When does a Dirac level dive? Critical couplings of an exponential charge in two dimensions

In the continuum in two dimensions (ħ = c = 1, unit mass), the radial Dirac equations are G′ + κG/r = (1 + E − V)F and F′ − κF/r = (1 − E + V)G. Here V = −ζf, with f = (1 − (1 + 7.5r)e^(−15r))/r. For κ = −1/2, 1/2 and −3/2, bound the ζ at which the lowest level reaches the lower continuum, E = −1. Errors are relative to that ζ.

Bounds are rounded outwards (lower ones down, upper ones up). Errors come from the printed numbers.

At E = −1, eliminating F leaves the form ∫[(G′ + κG/r)²/(ζf) + (2 − ζf)G²] dr, which is positive until the level dives. Completing the square with any y(r) gives ζ ≥ inf L, where L = (2 + y′ − 2κy/r)/((1 + y²)f). Setting the form to zero for a trial G, with averages in G², gives ζ ≤ (1 + √(1 + PK))/P, with P = ⟨f⟩ and K = ⟨(G′/G + κ/r)²/f⟩. From a simple start, and with coefficients from convex optimization, each step adds the term that does best and can be rounded and proved in interval arithmetic, with near ties going to the shorter formula. A few of the others, picked by rank, are compared with it, using unrounded and uncertified optima. The tables give L at a few radii, the lower bound's error, and the time to round and prove it. Errors are measured from the middle of a validated node count's interval.

Take κ = −1/2.
1. With y = 0.7, L = (2 + 0.7/r)/(1.49f) ≥ 0.84, tightest at r ≈ 0.19.
2. Adding e^(−2r) removes 93% of the error. That gain would be 99% as large with r e^(−r) and 45% with 1/(0.1 + r). With y = 1.73 − 1.69e^(−2r), y′ + y/r = 1.73/r + 1.69(2 − 1/r)e^(−2r) and L ≥ 1.205, tightest at r ≈ 0.11 and 0.81.
3. Adding r/(1 + r²) removes 75% of the error. That gain would be 91% as large with r/√(0.04 + r²) and 34% with e^(−r). With y = 2.6 − 2.6e^(−2r) − 1.34r/(1 + r²), y′ + y/r = 2.6/r + 2.6(2 − 1/r)e^(−2r) − 2.68/(1 + r²)² and L ≥ 1.2249, tightest at r ≈ 0.16 and 1.1.
4. Adding r/√(0.25 + r²) removes 57% of the error. That gain would be 80% as large with √r and 16% with r/(0.5 + r). With y = 2.4 − 2.4e^(−2r) − 1.4r/(1 + r²) + 0.214r/√(0.25 + r²), y′ + y/r = 2.4/r + 2.4(2 − 1/r)e^(−2r) − 2.8/(1 + r²)² + 0.856(1 + 2r²)/(1 + 4r²)^(3/2) and L ≥ 1.2286, tightest at r ≈ 0.47.
A node count gives 1.23138 < ζ < 1.23139.
step | L(0.02) | L(0.1) | L(0.25) | L(0.57) | L(2) | error | time
1 | 3.35 | 0.99 | 0.86 | 1.24 | 3.15 | 32% | 10 ms
2 | 1.411 | 1.206 | 1.231 | 1.221 | 1.498 | 2.1% | 90 ms
3 | 1.2647 | 1.2280 | 1.2277 | 1.2348 | 1.2887 | 0.53% | 0.1 s
4 | 1.2592 | 1.2305 | 1.2289 | 1.2289 | 1.3017 | 0.23% | 0.2 s
G = √r e^(−2.8r) has P = 37380/10609 ≈ 3.52342 and K = ⟨2.8²/f⟩ ≈ 2.98159, so ζ ≤ 1.247 (1.3%).

Take κ = 1/2.
1. With y = −0.7, L = (2 + 0.7/r)/(1.49f) ≥ 0.84, tightest at r ≈ 0.19.
2. Adding 1/√r removes 92% of the error. That gain would be 93% as large with 1/(0.1 + r). With y = 1.24 − 0.854/√r, y′ − y/r = −1.24/r + 1.281/r^(3/2) and L ≥ 1.572, tightest at r ≈ 0.12 and 0.49.
3. Adding r/(0.25 + r²) removes 59% of the error. That gain would be 98% as large with r e^(−2r). With y = 1.76 − 0.994/√r − 0.28r/(0.25 + r²), y′ − y/r = −1.76/r + 1.491/r^(3/2) + 8.96r²/(1 + 4r²)² and L ≥ 1.609, tightest at r ≈ 0.099, 0.31 and 0.90.
A node count gives 1.63475 < ζ < 1.63476.
step | L(0.02) | L(0.096) | L(0.24) | L(0.55) | L(1) | error | time
1 | 3.35 | 1.01 | 0.86 | 1.21 | 1.81 | 49% | 8 ms
2 | 2.209 | 1.579 | 1.603 | 1.577 | 1.776 | 3.8% | 70 ms
3 | 2.055 | 1.610 | 1.615 | 1.626 | 1.615 | 1.6% | 0.2 s
G = r^(3/2) e^(−4.4r) has P ≈ 2.64488 and K = ⟨(2/r − 4.4)²/f⟩ ≈ 4.07856, so ζ ≤ 1.677 (2.6%). G = r³ e^(−13r^(1/3)) has P ≈ 2.31220 and K = ⟨(3.5/r − 13/(3r^(2/3)))²/f⟩ ≈ 2.95436, so ζ ≤ 1.6428 (0.49%).

Take κ = −3/2.
1. With y = 0.8, L = (2 + 2.4/r)/(1.64f) ≥ 1.89, tightest at r ≈ 0.27.
2. Adding 1/(0.5 + r) removes 97% of the error. That gain would be 96% as large with r/√(0.25 + r²). With y = 2.14 − 1.07/(0.5 + r), y′ + 3y/r = 6.42/r − 2.14(3 + 4r)/(r(1 + 2r)²) and L ≥ 2.214, tightest at r ≈ 0.28 and 0.73.
3. Adding r/(0.01 + r²) removes 61% of the error. That gain would be 93% as large with r e^(−10r). With y = 2.12 − 1.039/(0.5 + r) − 0.0095r/(0.01 + r²), y′ + 3y/r = 6.36/r − 2.078(3 + 4r)/(r(1 + 2r)²) − 3.8(1 + 50r²)/(1 + 100r²)² and L ≥ 2.221, tightest at r ≈ 0.096, 0.24 and 0.71.
A node count gives 2.22548 < ζ < 2.22549.
step | L(0.07) | L(0.17) | L(0.33) | L(0.61) | L(1) | error | time
1 | 3.32 | 2.03 | 1.91 | 2.21 | 2.68 | 15% | 10 ms
2 | 2.325 | 2.230 | 2.215 | 2.216 | 2.226 | 0.52% | 80 ms
3 | 2.2300 | 2.2226 | 2.2231 | 2.2224 | 2.2338 | 0.20% | 0.2 s
G = r^(3/2) e^(−5.1r) has P = 6167855/2074464 ≈ 2.97323 and K = ⟨5.1²/f⟩ ≈ 10.5377, so ζ ≤ 2.249 (1.1%). G = r^(5/2) e^(−9.6√r) has P ≈ 2.91187 and K = ⟨(1/r − 4.8/√r)²/f⟩ ≈ 10.0199, so ζ ≤ 2.2300 (0.20%).

The local and trial bounds alone prove that κ = −1/2 dives before κ = 1/2, and prove that κ = 1/2 dives before κ = −3/2.